Bounds on ground-state correlations in the Hubbard model on a chain with pentagons and three sites per cell at n = 2/3

Spin-½ electrons move on an infinite one-dimensional lattice with sites A, B and C in each cell. Each cell's bonds, with the far end's cell offset in brackets, are of three types:
  α: A–C
  β: B–C, B–A(1)
  γ: A–C(1)
Coordination numbers are 3 for A and C, and 2 for B.

  H = −Σ_bonds t T_ij + Σ_sites U d_i,

with T_ij = Σ_σ (c†_iσ c_jσ + h.c.), n_i = n_i↑ + n_i↓ and d_i = n_i↑ n_i↓. Here t = 1 and U = 16. There are n = 2/3 electrons per site, or 2 per cell, and e is the ground-state energy per site. What can be proved about ⟨d(A0)⟩ and ⟨T(A0,C0)⟩ and about other local means, in any ground state averaged over the translations and point symmetries of H? Sites are named by position, so B1 is site B of cell 1.

Bounds and proved ranges are rounded outwards (lower ends down, upper ends up). Percentages and ratios come from the printed numbers.

Averaging also over spin rotations changes none of the means bounded here. The state's expectation values (moments) have the given density, and obey four more kinds of constraint. Minimizing and maximizing a mean over all symmetric moments that do so is a semidefinite program, whose dual certifies the range.

Positivity: ⟨O†O⟩ ≥ 0 for every O on one bond, and for all linear combinations of the following. Operators are taken from windows: those of radius 0 to 2, counted in bonds, around the sites B0 C0 hold 2, 5 and 10 sites. The largest supplies c_i; b_i. That of radius 1 supplies S_i; {n_i, n_i²}; c_i c_i; c†_i c_j; c_i c_j; ñ_i c_j; S_i c_j; c†_i c_j c_j; S_i S_j; S_i b_j. Here a pair i, j is a bond; ñ_i = n_i − 1; b_iσ = (2n_i,−σ − 1)c_iσ; S is the spin. Adjoints and all spin components are included. Positivity is also imposed for all O on the sites A0 B0 C0, A0 C0 C1, B0 C0 A1 and A0 B1 C1. These involve 801 moments and give e ≥ −0.839.

Energy: a ground state lies below every trial state. Uncorrelated sites, filled at random so as to minimize just the on-site terms, have energy 0. A Hartree–Fock state (local spins up to 0.37, a net spin of 0.33 per site) gives e ≤ −0.661. Matrix-product states of bond dimension 16, 40 and 100 give e ≤ −0.699, −0.716 and −0.723. So the moments' energy is held below −0.723.

Stationarity: ⟨[H, O]⟩ = 0 for every number-conserving O. A search among O of low degree gave 36 independent equations with no new moments, raising the bound to −0.835. Of five simple examples, the three most violated without stationarity follow. We write P_ij = c†_i↑ c†_i↓ c_j↓ c_j↑ + h.c., X_ij = Σ_σ (c†_iσ c_jσ + h.c.) n_i,−σ, Y_ij = Σ_σ (c†_iσ c_jσ + h.c.)(n_i,−σ − n_j,−σ)², S_ij = ½ c†_i σ c_j + h.c. (σ being the Pauli matrices) and R_kij = c†_k↑ c†_k↓ (c_i↓ c_j↑ + c_j↓ c_i↑) + h.c.
O = Σ_σ n_i,−σ c†_iσ c_jσ − h.c., with i = C1, j = A0, gives after merging equivalent terms
  4⟨d(A0)⟩ + ⟨X(A0,A1)⟩ + ⟨X(A0,B1)⟩ − ⟨n(A0) n(C1)⟩ + 4⟨S(A0)·S(C1)⟩ + 2⟨P(A0,C1)⟩ + 8⟨Y(A0,C1)⟩ − 0.5⟨n(C1) T(A0,A1)⟩ + 2⟨S(C1)·S(A0,A1)⟩ + ⟨R(C1,A0,A1)⟩ − 0.5⟨n(C1) T(A0,B1)⟩ + 2⟨S(C1)·S(A0,B1)⟩ + ⟨R(C1,A0,B1)⟩ = 0.
From the best trial state's unrounded means these terms are about 0.02460, 0.02032, 0.03318, −0.37535, −0.46876, 0.01202, 1.21568, 0.00866, −0.20740, 0.03341, −0.04664, −0.32534 and 0.05466, with sum −0.02096. Without stationarity, the moments found at the lowest and highest ⟨d(A0)⟩ make it −1.20 and 1.98.
O = Σ_σ c†_iσ c_jσ − h.c., with i = C1, j = B1, gives after merging equivalent terms
  2⟨n(A1)⟩ − 2⟨n(B1)⟩ − ⟨T(A1,B1)⟩ − 16⟨X(B1,C1)⟩ + 16⟨X(C1,B1)⟩ + ⟨T(C1,A2)⟩ − ⟨T(A0,B1)⟩ = 0.
From the best trial state's unrounded means these terms are about 1.310, −1.380, −0.088, −1.146, 1.355, 0.174 and −0.228, with sum −0.003. Without stationarity, the moments found at the lowest and highest ⟨d(A0)⟩ make it −1.51 and 1.90.
O = Σ_σ n_i,−σ c†_iσ c_jσ − h.c., with i = C1, j = B1, gives after merging equivalent terms
  4⟨d(A1)⟩ − ⟨n(B1) n(C1)⟩ + 4⟨S(B1)·S(C1)⟩ + 2⟨P(B1,C1)⟩ − 8⟨X(B1,C1)⟩ + 8⟨X(C1,B1)⟩ + 8⟨Y(B1,C1)⟩ + ⟨X(C1,A2)⟩ − 0.5⟨n(C1) T(A1,B1)⟩ + 2⟨S(C1)·S(A1,B1)⟩ + ⟨R(C1,A1,B1)⟩ − 0.5⟨n(C1) T(A0,B1)⟩ + 2⟨S(C1)·S(A0,B1)⟩ + ⟨R(C1,A0,B1)⟩ = 0.
From the best trial state's unrounded means these terms are about 0.02460, −0.39001, −0.52340, 0.01160, −0.57296, 0.67728, 1.22496, 0.03197, 0.00662, −0.23224, 0.03784, −0.04664, −0.32534 and 0.05466, with sum −0.02106. Without stationarity, the moments found at the lowest and highest ⟨d(A0)⟩ make it −1.47 and 1.81.

Stability: the state is a ground state of H − μN for some chemical potential μ, so ⟨O†[H − μN, O]⟩ ≥ 0. This is imposed for linear combinations of one-site operators from the window of radius 1. Since μ is unknown, they have to conserve N. For Hermitian O it is the sum rule ⟨[O, [H, O]]⟩ ≥ 0:
  O = d(A1) gives ⟨X(A1,C1)⟩ + ⟨X(A1,C2)⟩ + ⟨X(A1,B0)⟩ ≥ 0;
  O = n(A1) gives ⟨T(A1,C1)⟩ + ⟨T(A1,C2)⟩ + ⟨T(B0,A1)⟩ ≥ 0.

The table has the proved ranges as constraints are added, and then as some are weakened again.
constraints | ⟨d(A0)⟩ | ⟨T(A0,C0)⟩ | seconds
single bonds and energy | 0.0000 to 0.0947 | −0.304 to 1.522 | <0.1
positivity and energy | 0.0000 to 0.0308 | 0.092 to 1.020 | 2
+ stationarity | 0.0007 to 0.0194 | 0.107 to 0.927 | 2
+ stability | 0.0007 to 0.0194 | 0.107 to 0.927 | 2
all four, with the mean-field ceiling −0.661 | 0.0000 to 0.0257 | −0.076 to 0.972 | 2
no energy ceiling | 0.0000 to 0.4092 | −0.374 to 1.029 | 2
no energy ceiling and no stability | 0.0000 to 0.4961 | −1.027 to 1.029 | 2
For ⟨d(A0)⟩, stationarity narrows the range by 39%. With no ceiling it is 22 times as wide, and there stability cuts 18% of the range. For ⟨T(A0,C0)⟩, stationarity narrows the range by 12%. With no ceiling it is 1.7 times as wide, and there stability cuts 32% of the range.

With all constraints, the proved ranges are these, beside uncertified values.
mean | bonds apart | proved range | best trial state | mean field
⟨n(B0)⟩ | 0 | 0.492 to 0.872 | 0.690 | 0.739
⟨n(A0)⟩ | 0 | 0.564 to 0.754 | 0.655 | 0.630
⟨d(A0)⟩ | 0 | 0.0007 to 0.0194 | 0.0061 | 0.0000
⟨d(B0)⟩ | 0 | 0.000 to 0.026 | 0.004 | 0.000
⟨T(A0,C0)⟩ | 1 | 0.107 to 0.927 | 0.516 | 0.541
⟨T(B0,C0)⟩ | 1 | 0.403 to 0.866 | 0.649 | 0.492
⟨T(A0,C1)⟩ | 1 | 0.154 to 0.949 | 0.619 | 0.461
⟨T(A0,B1)⟩ | 2 | −0.456 to 0.685 | 0.228 | −0.181
⟨S(A0)·S(C1)⟩ | 1 | −0.393 to 0.123 | −0.117 | 0.086
⟨S(B0)·S(C0)⟩ | 1 | −0.295 to 0.099 | −0.131 | 0.101
⟨S(A0)·S(C0)⟩ | 1 | −0.384 to 0.126 | −0.046 | 0.081
⟨S(A0)·S(B0)⟩ | 2 | −0.429 to 0.147 | −0.009 | 0.113
⟨n(A0) n(C1)⟩ | 1 | 0.158 to 0.578 | 0.375 | 0.344
⟨n(B0) n(C0)⟩ | 1 | 0.258 to 0.506 | 0.390 | 0.406
⟨n(A0) n(C0)⟩ | 1 | 0.161 to 0.582 | 0.386 | 0.324
⟨P(A0,C1)⟩ | 1 | −0.020 to 0.036 | 0.006 | 0.000

The sign of the spin correlation is left open for ⟨S(A0)·S(C1)⟩, ⟨S(B0)·S(C0)⟩, ⟨S(A0)·S(C0)⟩ and ⟨S(A0)·S(B0)⟩. The ranges exclude the mean-field value of ⟨d(A0)⟩ and ⟨S(B0)·S(C0)⟩. The energy itself is known to 15% of the 0.723 gained over the uncorrelated sites: −0.835 ≤ e ≤ −0.723.